3-state Potts model on the simple cubic lattice, with J₁, J₂, J₄, J₅ and J₆

The infinite simple cubic lattice consists of the integer points (x, y, z), with metric R² = x² + y² + z². Each site has one of 3 colours s, and H = Σ J δ(sᵢ, sⱼ), counting each pair once, with couplings labelled by symmetry class.

class | R² | example | pairs per site
1 | 1 | (0,0,0) to (1,0,0) | 3
2 | 2 | (0,0,0) to (1,1,0) | 6
4 | 4 | (0,0,0) to (2,0,0) | 3
5 | 5 | (0,0,0) to (2,1,0) | 12
6 | 6 | (0,0,0) to (2,1,1) | 12

Bound the ground-state energy per site, E₀, for (J₁, J₂, J₄, J₅, J₆) = (4, 2, 1, 1, 1), (10, 2, 8, 3, 9) and (3, −2, 1, 1, 1).

With spatial averages P = ⟨δ(sᵢ, sⱼ)⟩, the energy per site is E = 3J₁P₁ + 6J₂P₂ + 3J₄P₄ + 12J₅P₅ + 12J₆P₆. An inequality that holds in every state of a small cluster can be averaged over all the cluster's symmetry images. That makes it a linear constraint on these moments in any configuration, periodic or not. Below, a, b, c, … are the values on a cluster's sites, in order, and brackets give the classes of their pairs. Each step adds a constraint that the last optimum violates, and minimizes E again. The steps were picked from a wider search, with the final certificate known.

For (4, 2, 1, 1, 1), E = 12P₁ + 12P₂ + 3P₄ + 12P₅ + 12P₆. Term by term, E ≥ 0 at the moments (P₁, P₂, P₄, P₅, P₆) = (0, 0, 0, 0, 0).
On the rectangle a (0,0,0), b (2,1,0), c (0,0,1), d (2,1,1) [ac, bd in class 1; ab, cd in 5; ad, bc in 6], unit weights give ⟨Σ N²⟩ = 4 + 4P₁ + 4P₅ + 4P₆ ≥ 4+1+1, or L₁ = −1 + 2P₁ + 2P₅ + 2P₆ ≥ 0. Here N is the total weight of the sites of one colour, and 3 integers with a given sum have the least Σ N² when as equal as possible. It was −1 at the last optimum; now linear programming gives E ≥ 6 at (0, 0, 0, 0, 1/2).
On the regular tetrahedron a (0,0,0), b (1,1,0), c (1,0,1), d (0,1,1) [all pairs in class 2], unit weights give ⟨Σ N²⟩ = 4 + 12P₂ ≥ 4+1+1, or L₂ = −1 + 6P₂ ≥ 0. It was −1; now E ≥ 8 at (0, 1/6, 0, 0, 1/2).
On a (−1,−1,0), b (0,0,0), c (1,0,0), d (0,1,0) [bc, bd in 1; ab, cd in 2; ac, ad in 5], unit weights give ⟨Σ N²⟩ = 4 + 4P₁ + 4P₂ + 4P₅ ≥ 4+1+1, or L₃ = −1 + 2P₁ + 2P₂ + 2P₅ ≥ 0. It was −2/3, but (0, 1/6, 0, 1/3, 1/6) still reaches 8.
On the tetrahedron a (2,0,−1), b (0,−1,0), c (0,1,0), d (2,0,1) [ad, bc in 4; ab, ac, bd, cd in 6], unit weights give ⟨Σ N²⟩ = 4 + 4P₄ + 8P₆ ≥ 4+1+1, or L₄ = −1 + 2P₄ + 4P₆ ≥ 0. It was −1/3; now E ≥ 17/2 at (0, 1/6, 1/6, 1/3, 1/6).
On the square a (0,0,0), b (1,0,0), c (0,1,0), d (1,1,0) [ab, ac, bd, cd in 1; ad, bc in 2], unit weights give ⟨Σ N²⟩ = 4 + 8P₁ + 4P₂ ≥ 4+1+1, or L₅ = −1 + 4P₁ + 2P₂ ≥ 0. It was −2/3, but (1/6, 1/6, 1/6, 1/6, 1/6) still reaches 17/2.
On a (0,0,0), b (2,0,0), c (0,1,0), d (2,1,0), e (0,0,1), f (2,0,1), g (0,1,1), k (2,1,1) [ac, ae, bd, bf, cg, dk, eg, fk in 1; ag, bk, ce, df in 2; ab, cd, ef, gk in 4; ad, af, bc, be, ck, dg, ek, fg in 5; ak, bg, cf, de in 6], unit weights give ⟨Σ N²⟩ = 8 + 16P₁ + 8P₂ + 8P₄ + 16P₅ + 8P₆ ≥ 9+9+4, or L₆ = −7 + 8P₁ + 4P₂ + 4P₄ + 8P₅ + 4P₆ ≥ 0. It was −7/3; now E ≥ 39/4 at (1/6, 1/6, 7/12, 1/3, 0).
On the tetrahedron a (−1,−1,−1), b (1,0,0), c (0,1,0), d (0,0,1) [bc, bd, cd in 2; ab, ac, ad in 6], unit weights give ⟨Σ N²⟩ = 4 + 6P₂ + 6P₆ ≥ 4+1+1, or L₇ = −1 + 3P₂ + 3P₆ ≥ 0. It was −1/2; now E ≥ 41/4 at (1/6, 1/6, 3/4, 1/6, 1/6).
The certificate is E − 41/4 = 3L₁ + L₂ + (3/4)L₆ + L₇, in which no term is negative. From above, a search of periodic cells suggests colour 1 at (0,0,0), (1,0,1), (0,0,2), (0,0,4); colour 2 at (1,0,0), (0,1,0), (0,1,1), (1,0,2); otherwise colour 3, with periods (1,1,1), (2,0,−2), (0,2,−2) (12-site cell). Per cell 6 of 36, 12 of 72, 27 of 36, 24 of 144 and 24 of 144 pairs are alike, which matches the optimum, so E₀ = 41/4.
Relative to the ordering energy (a uniformly random configuration’s energy minus this one’s), 17 − 41/4 = 27/4, the gap went 152%, 63%, 33%, 33%, 26%, 26%, 7.4%, 0, and dropping one constraint reopens it to 11% (L₁), 26% (L₆) or 7.4% (L₇). Dropping just L₂ costs nothing. For general couplings the multipliers are 6J₅ − 3J₄ on L₁, (4J₂ + 12J₅ − J₁ − 4J₄ − 8J₆)/4 on L₂, (3J₁ − 12J₅)/4 on L₅, 3J₄/4 on L₆ and J₄ − 4J₅ + 4J₆ on L₇. Varying J₆ alone, the proof holds for 3/4 ≤ J₆ ≤ 3/2.

For (10, 2, 8, 3, 9), E = 30P₁ + 12P₂ + 24P₄ + 36P₅ + 108P₆. With L₁ to L₇, E ≥ 31 at (1/2, 1/3, 1/2, 0, 0).
On the tetrahedron a (0,1,−1), b (0,0,0), c (2,0,0), d (1,2,1) [ab in 2; bc in 4; ac, ad, bd, cd in 6], unit weights give ⟨Σ N²⟩ = 4 + 2P₂ + 2P₄ + 8P₆ ≥ 4+1+1, or L₈ = −1 + P₂ + P₄ + 4P₆ ≥ 0. It was −1/6; now E ≥ 33 at (1/2, 1/2, 1/2, 0, 0).
On the tetrahedron a (0,0,0), b (1,2,0), c (2,0,1), d (0,1,2) [ab, ac, ad in 5; bc, bd, cd in 6], unit weights give ⟨Σ N²⟩ = 4 + 6P₅ + 6P₆ ≥ 4+1+1, or L₉ = −1 + 3P₅ + 3P₆ ≥ 0. It was −1; now E ≥ 35 at (1/6, 2/5, 2/5, 17/60, 1/20).
On a (0,1,0), b (2,1,0), c (0,0,1), d (2,0,1), e (1,2,2) [ac, bd in 2; ab, cd in 4; ad, ae, bc, be, ce, de in 6], unit weights give ⟨Σ N²⟩ = 5 + 4P₂ + 4P₄ + 12P₆ ≥ 4+4+1, or L₁₀ = −1 + P₂ + P₄ + 3P₆ ≥ 0. It was −1/20, but (1/6, 1/2, 1/2, 1/3, 0) still reaches 35.
On the centred triangle a (0,1,−1), b (−1,−1,0), c (0,0,0), d (1,0,1) [ac, bc, cd in 2; ab, ad, bd in 6], weights 1, 1, −1, 1 give ⟨Σ N²⟩ = 4 − 6P₂ + 6P₆ ≥ 1+1, or L₁₁ = 1 − 3P₂ + 3P₆ ≥ 0. It was −1/2; now E ≥ 145/4 at (1/6, 19/48, 5/12, 13/48, 1/16).
On a (0,0,−1), b (0,0,0), c (2,1,0), d (1,2,0), e (0,0,1), with [ab] for δ(a, b), add these lines, whose means follow the arrows:
  [ab] + [be] → 2P₁
  [cd] → P₂
  [ae] → P₄
  [bc] + [bd] → 2P₅
  [ac] + [ad] + [ce] + [de] → 4P₆
Over 3⁵ states the least sum is 2, so L₁₂ = −2 + 2P₁ + P₂ + P₄ + 2P₅ + 4P₆ ≥ 0. It was −1/16; now E ≥ 37 at (1/6, 1/3, 2/3, 1/3, 0).
The certificate is E − 37 = 3L₁ + 2L₉ + 12L₁₀ + 4L₁₁ + 12L₁₂. Take colour 1 where 3x + 3y + z ≡ 0, 1 mod 6; colour 2 for 2, 3; otherwise colour 3 (6-site cell). Per cell 3 of 18, 12 of 36, 12 of 18, 24 of 72 and 0 of 72 pairs are alike, which matches the optimum, so E₀ = 37.
Relative to the ordering energy, 70 − 37 = 33, the gap went 18%, 12%, 6.1%, 6.1%, 2.3%, 0, and dropping one constraint reopens it to 6.1% (L₉), 1.0% (L₁₀), 6.1% (L₁₁) or 2.3% (L₁₂). Dropping just L₁ costs nothing. As P₁ = 1/6 + (1/2)L₁ − (1/3)L₉, any configuration within ε of E₀ has 1/6 − (1/6)ε ≤ P₁ ≤ 1/6 + (1/6)ε.

For (3, −2, 1, 1, 1), E = 9P₁ − 12P₂ + 3P₄ + 12P₅ + 12P₆. With L₁ to L₁₂, E ≥ −15/4 at (0, 1, 1/12, 0, 2/3).
On (1,0,0), (2,1,0), (0,0,1) [ab, ac in 2; bc in 6], weights −1, 1, 1 give ⟨Σ N²⟩ = 3 − 4P₂ + 2P₆ ≥ 1, or L₁₃ = 1 − 2P₂ + P₆ ≥ 0. It was −1/3; now E ≥ −3/2 at (0, 3/4, 1/2, 0, 1/2).
On a (0,−1,0), b (0,0,0), c (2,0,0), d (0,1,0), e (2,0,1), add:
  2([ab] + [bd] + [ce]) → 6P₁
  2[bc] + [ad] → 3P₄
  2([ac] + [be] + [cd]) → 6P₅
  [ae] + [de] → 2P₆
Over 3⁵ states the least sum is 3, so L₁₄ = −3 + 6P₁ + 3P₄ + 6P₅ + 2P₆ ≥ 0. It was −1/2; now E ≥ −7/6 at (1/6, 2/3, 4/9, 0, 1/3).
On the tetrahedron a (0,−1,0), b (2,0,0), c (2,0,1), d (0,1,1) [bc in 1; ab, ad, cd in 5; ac, bd in 6], unit weights give ⟨Σ N²⟩ = 4 + 2P₁ + 6P₅ + 4P₆ ≥ 4+1+1, or L₁₅ = −1 + P₁ + 3P₅ + 2P₆ ≥ 0. It was −1/6; now E ≥ −1 at (0, 3/4, 2/3, 0, 1/2).
On a (2,0,−1), b (0,−1,0), c (0,0,0), d (1,0,0), e (2,0,0), f (0,1,0), g (2,0,1), add:
  4([ae] + [bc] + [cf] + [eg]) − 4([cd] + [de]) → 8P₁
  −4([ad] + [bd] + [df] + [dg]) → −16P₂
  4[ce] + 2([ag] + [bf]) → 8P₄
  4([ac] + [be] + [cg] + [ef]) → 16P₅
  3([ab] + [af] + [bg] + [fg]) → 12P₆
Over 3⁷ states the least sum is 0, so L₁₆ = 2P₁ − 4P₂ + 2P₄ + 4P₅ + 3P₆ ≥ 0. It was −1/6; now E ≥ −3/4 at (0, 3/4, 3/4, 0, 1/2).
On a cluster of 11 sites, optimized weights (not listed), checked on all 3¹¹ states, give L₁₇ = 5 + 96P₁ − 27P₂ − 18P₄ + 72P₅ + 54P₆ ≥ 0. It was −7/4; now E ≥ −29/41 at (7/492, 181/246, 355/492, 7/492, 58/123).
On a (0,0,0), b (2,0,0), c (0,1,0), d (1,1,0), e (2,1,0), f (0,0,1), g (1,0,1), k (2,0,1), l (1,2,1), m (1,1,2) [ac, af, be, bk, cd, de, fg, gk in 1; ad, ag, bd, bg, cf, dg, dl, ek, gm, lm in 2; cg, cl, df, dk, eg, el, fm, km in a further class 3, with R² = 3; ab, ce, dm, fk, gl in 4; ae, ak, bc, bf, cm, em, fl, kl in 5; al, am, bl, bm, ck, ef in 6], weights 2, 2, 1, −2, 1, 1, −2, 1, 2, 2 give ⟨Σ N²⟩ = 28 − 28P₂ − 4P₄ + 32P₅ + 36P₆ ≥ 9+9+4, or L₁₈ = 3 − 14P₂ − 2P₄ + 16P₅ + 18P₆ ≥ 0. It was −7/246; now E ≥ −519/734 at (14/1101, 270/367, 1585/2202, 35/2202, 173/367).
The certificate is E + 519/734 = (585/367)L₁ + (1581/734)L₁₃ + (1269/734)L₁₆ + (9/367)L₁₇ + (3/367)L₁₈. Take colour 1 where 3x + 3y + 2z ≡ 0, 1 mod 6; colour 2 for 4, 5; otherwise colour 3 (6-site cell). Per cell 0 of 18, 24 of 36, 12 of 18, 12 of 72 and 24 of 72 pairs are alike, and the moments are (0, 2/3, 2/3, 1/6, 1/3), so −519/734 ≤ E₀ ≤ 0. The gap, (1269/734)·(1/3) + (9/367)·5 + (3/367)·1 = 519/734, comes from L₁₆ = 1/3, L₁₇ = 5 and L₁₈ = 1. The search did not close it.
Relative to the ordering energy, 8, the gap went 47%, 19%, 15%, 13%, 9.4%, 8.8%, 8.8%, and dropping one constraint widens it to 10% (L₁), 11% (L₁₃), 12% (L₁₆) or 9.4% (L₁₇). Dropping another loses only 0.0029% (L₁₈) of that energy. The simpler choice of colour 1 where x + y − z ≡ 0 mod 4; colour 2 for 2; otherwise colour 3 (4-site cell) has moments (0, 3/4, 1/2, 0, 3/4), so the certificate's nonzero terms are L₁ = 1/2, L₁₃ = 1/4, L₁₆ = 1/4, L₁₇ = 65/4 and L₁₈ = 5, and it lies (585/367)·(1/2) + (1581/734)·(1/4) + (1269/734)·(1/4) + (9/367)·(65/4) + (3/367)·5 = 810/367 above the lower bound.

The searches whose results were kept took 2 s.